Weighted cluster bounds for the infinite-U Hubbard model on the stacked honeycomb lattice at n = 5/6

Spin-½ electrons move on an infinite three-dimensional lattice with sites A and B in each cell, and the operators c are projected so that no site is doubly occupied. Each cell's bonds, with the far end's cell offset in brackets, are of two types:
  α: A–B, B–A(1,0,0), B–A(0,1,0), with t = 1
  β (between layers): A–A(0,0,1), B–B(0,0,1), with t = 0.25
Each site has five bonds.

  H = −Σ_bonds t T_ij,

with T_ij = Σ_σ (c†_iσ c_jσ + h.c.) and n_i = n_i↑ + n_i↓. There are n = 5/6 electrons per site, or 5/3 per cell, and e is the ground-state energy per site. How well do clusters of 2 to 10 sites bound e from below?

Bounds are rounded outwards (lower ones down, upper ones up), and a tiny safety margin can shift even round values. Unless stated otherwise, gaps and percentages come from the printed numbers.

Single bonds. Sharing each site's terms equally among its bonds writes H − μ Σ n_i, with μ = 5, as a sum of two-site operators h.
  α, 3 per cell: h = −T_12 − (n_1 + n_2). With N = 0 to 2 electrons the lowest levels are 0, −2 and −2.
  β, 2 per cell: h = −0.25 T_12 − (n_1 + n_2). The levels are 0, −1.25 and −2.
A cell has ⟨Σ n_i⟩ = 5/3, so e ≥ [3 × (−2) + 2 × (−2) + 5 × 5/3]/2 ≥ −0.8334.

Upper bounds come from trial states. Uncorrelated sites, filled at random, have energy 0. A Fermi sea with one fixed spin direction on each site (a net spin of 0.42 per site) gives e ≤ −0.4165. Separate rods holding 8/15 of the bonds, in matrix-product states of bond dimension 50, give e ≤ −0.3914. A gap is the distance from a lower bound to −0.4165, relative to the energy 0.4165 gained over the uncorrelated sites.

Anderson's clusters. Averaging a ground state over the lattice's symmetries keeps its energy and gives equivalent terms equal means. All sites are equivalent. So if a cluster operator h has the same total coefficient, for each type of term, as one cell of H − μ Σ n_i, then 2e − (5/3)μ = ⟨h⟩, which is at least the lowest level λ of h over all sectors of particle number and Sᶻ. Each bound has its own best μ, and a cluster's means refer to a mixture of the lowest states of h with the right density. The table gives the lower bound on e when each total is shared equally, and when the shares are optimized. Sites are named by position, so B100 is site B of cell (1,0,0).
row | sites | shape | bonds | largest sector | equal weights | optimized | gap | seconds
(a) | A000 B000 A001 | path | 1α 1β | 6 | −0.7604 | −0.5834 | 40% | <0.1
(b) | A000 B000 A001 B001 | 4-ring | 2α 2β | 12 | −0.5834 | −0.5834 | 40% | <0.1
(c) | A000 B000 B001 A010 | star | 2α 1β | 12 | −0.7265 | −0.5834 | 40% | <0.1
(d) | A000 B000 A001 B001 A010 | 4-ring, one dangling site | 3α 2β | 30 | −0.6278 | −0.5834 | 40% | 0.1
(e) | A000 B000 B001 A010 A100 | star | 3α 1β | 30 | −0.7512 | −0.5834 | 40% | <0.1
(f) | A000 B000 A001 B001 A010 A011 | two 4-rings | 4α 3β | 90 | −0.6137 | −0.5834 | 40% | <0.1
(g) | B000 A001 B001 B002 A011 A101 | star | 3α 2β | 90 | −0.8839 | −0.5834 | 40% | 0.1
(h) | B000 B001 A010 B010 A100 B100 A110 | 6-ring, one dangling site | 6α 1β | 210 | −0.5907 | −0.5648 | 36% | 0.3
(i) | A000 B000 A001 B001 B002 A011 A101 | 4-ring, three dangling sites | 4α 3β | 210 | −0.7326 | −0.5681 | 36% | 0.7
(j) | B000 B001 A010 B010 A011 A100 B100 A110 | 4-ring, 6-ring | 7α 2β | 560 | −0.5668 | −0.5469 | 31% | 0.6
(k) | A000 B000 A001 B001 A002 B002 A011 A101 | two 4-rings, two dangling sites | 5α 4β | 560 | −0.6424 | −0.5591 | 34% | 0.6
(l) | B000 B001 A010 B010 A011 B011 A100 B100 A110 | two 4-rings, 6-ring | 8α 3β | 1680 | −0.5528 | −0.5344 | 28% | 1
(m) | A000 B000 A001 B001 B002 A010 A011 A100 A101 | three 4-rings, one dangling site | 6α 5β | 1680 | −0.6809 | −0.5452 | 31% | 2
(n) | B000 B001 A010 B010 A011 B011 A100 B100 A101 A110 | three 4-rings, 6-ring | 9α 4β | 4200 | −0.5438 | −0.5278 | 27% | 7
(o) | B000 A001 B001 A002 B002 B003 A011 A012 A101 A102 | three 4-rings, two dangling sites | 6α 6β | 4200 | −0.7429 | −0.5441 | 31% | 4
With equal weights (d), (e), (f), (g), (h), (i), (k), (m) and (o) each lose to some smaller cluster. Optimized, (l) with 9 sites beats every equal-weight row.

Number the sites as listed, from 1. Row (a) has bonds α 12, β 13. Its optimized weights, at μ = 3.5, round to
  h = −3 T_12 − 0.5 T_13 − 3.5 n_1 − 3 n_2 − 0.5 n_3.
With 0, 1, 2, … electrons the lowest levels are about 0.00, −6.28, −7.000, −7.000. The proved minimum gives e ≥ [−7.0001 + 3.5 × 5/3]/2 ≥ −0.5834.

Row (l) has bonds α 13 17 25 34 49 56 78 89, β 12 35 46. In its certificate, at μ = 2.55, h is the sum over rows of the coefficient times the average of the operators.
operators | equal share | mean at equal shares (uncertified) | optimized coefficient, rounded
T_ij on α bonds, total −3:
  T_13, T_34 | 1/4 | 0.38 | −1.15
  T_17, T_49 | 1/4 | 0.36 | −0.88
  T_25, T_56 | 1/4 | 0.18 | −0.37
  T_78, T_89 | 1/4 | 0.38 | −0.6
T_ij on β bonds, total −0.5:
  T_12, T_46 | 2/3 | 0.22 | −0.26
  T_35 | 1/3 | 0.33 | −0.24
n_i, total −5.1:
  n_1, n_4 | 2/9 | 0.79 | −1.74
  n_2, n_6 | 2/9 | 0.93 | −0.35
  n_3 | 1/9 | 0.78 | −1.07
  n_5 | 1/9 | 0.88 | −0.41
  n_7, n_9 | 2/9 | 0.80 | −1.09
  n_8 | 1/9 | 0.79 | −0.44
The levels are about 0.00, −1.89, −3.16, −4.04, −4.67, −5.06, −5.26, −5.320, −5.319, −5.10. The proved minimum gives e ≥ [−5.3204 + 2.55 × 5/3]/2 = −0.5352. A separate certificate, not shown, has less rounded coefficients, and its own minimum over all particle numbers gives −0.5344. Equal weights let ⟨T_78⟩ exceed ⟨T_25⟩ by 0.20, and the optimum brings both to about 0.31.

Reweighting (l) gains 0.0184, or 13% of its gap at equal weights. By the unrounded bounds of separate runs, reweighting only n_i gives 81% of that gain and only T_ij gives 41%.

The gap 0.1179 of (l) splits among the terms of H by the difference of their uncertified means:
term | coefficient per site | mean in the bound | in the best trial state | part of the gap
T_ij on α bonds | −1.5 | 0.3140 | 0.2631 | 0.076
T_ij on β bonds | −0.25 | 0.2538 | 0.0875 | 0.042

Result: −0.5278 ≤ e ≤ −0.4165, a gap of 27%. The lower bound comes from row (n), by a separate certificate that is not shown.